Slowest relaxation of a stirred mixture of 4 species

N particles react by
2A ⇌ B + D, k = 1 forward, 4 back
A + B ⇌ C + D, k = 1 forward, 1 back
A + B ⇌ 2D, k = 2 forward, 4 back
A + C ⇌ B + C, k = 1 forward, 2 back
A + D ⇌ 2B, k = 2 forward, 4 back
A + D ⇌ B + C, k = 3 forward, 3 back
A + D ⇌ 2D, k = 3 forward, 6 back
at rates k·nn′/N, or k·n(n − 1)/N for like reactants. Bound the master equation's least nonzero decay rate Δ, over all compositions, as N → ∞.

All bounds are rounded outwards (lower ones down, upper ones up). The percentage width comes from the printed bounds.

Write dp/dt = −Hp/N. Detailed balance holds at A:B:C:D = 2:1:2:1, so H is similar to a sum of positive terms hᵢⱼ, one for each pair of particles. Two particles: H = [[2,−4], [−2,4]] on AA,BD; H = [[3,0,0,0,0,−1,−8], [0,1,0,0,−2,0,0], [0,0,8,−8,−3,0,−12], [0,0,−2,8,0,0,0], [0,−1,−3,0,5,0,0], [−1,0,0,0,0,1,0], [−2,0,−3,0,0,0,20]] on AB,AC,AD,BB,BC,CD,DD; and H = 0 on any other pair. So a pair term has norm at most 23.386.

Upper bounds. The fractions obey a′ = −2a² − 3ab − ac − 8ad + 4b² + 5bc + 8bd + cd + 10d², b′ = a² − 3ab + ac + 7ad − 8b² − 5bc − 4bd + cd + 4d², c′ = ab + 3ad − 3bc − cd, d′ = a² + 5ab − 2ad + 4b² + 3bc − 4bd − cd − 14d². Near an equilibrium, linear observables are eigenfunctions up to an error of order 1/√N, so each nonzero eigenvalue x of the linearized dynamics is at least Δ. Among the species present, its matrix is minus the Jacobian. For absent species it is instead minus the rate matrix of one such particle in that background, which counts as lost when a reaction leaves two of them. For example, by composition A:B:C:D,
0:0:1:0 has [[1,−2,0,0], [−1,5,0,0], [0,0,0,0], [0,0,0,1]], x(x − 1)(x² − 6x + 3) = 0, so Δ ≤ 3 − √6 ≤ 0.5506.
2:1:2:1 has [[21,−20,−4,−14], [−10,36,2,−20], [−4,4,4,−4], [−7,−20,−2,38]]/6, x(18x³ − 297x² + 1286x − 900) = 0, so Δ ≤ 0.8628.

Lower bounds. H² sums products of pair terms that coincide (≥ 0), share one particle (T) or are disjoint (R ≥ 0). If T + tR ≥ κH for n particles and some fixed t, averaging over the n-subsets of N particles gives T + tR(n − 3)/(N − 3) ≥ κH(N − 2)/(n − 2). For large N the left side is at most H², so Δ ≥ κ/(n − 2).

Lower bounds on Δ as n grows. Knabe's version uses only the n-particle gap ε and the pair term's norm, and the other columns are κ/(n − 2):
n | largest matrix | gap ε of H ≥ | Knabe (ε − 23.386)/(n − 2) | t = 0 | t = 1 | t = 100 | seconds
3 | 19 | 0.9725 | none | fails (≈ −4.0) | fails (≈ −4.0) | fails (≈ −4.0) | 0.02
4 | 34 | 1.402 | none | fails (≈ −1.0) | fails (≈ −0.28) | 0.299 | 0.03
5 | 55 | 1.81 | none | fails (≈ −0.22) | fails (≈ −0.042) | 0.449 | 0.04
7 | 119 | 2.708 | none | fails (≈ −0.042) | 0.154 | 0.530 | 0.08
10 | 285 | 4.281 | none | 0.0495 | 0.310 | 0.5449 | 0.6

So 0.5449 ≤ Δ ≤ 0.5506, a width of 1.0% of the upper bound. A worst state (uncertified) at n = 10, t = 100 has mean composition 9:1:90:≈0%, against 0:0:100:0% for the best equilibrium above.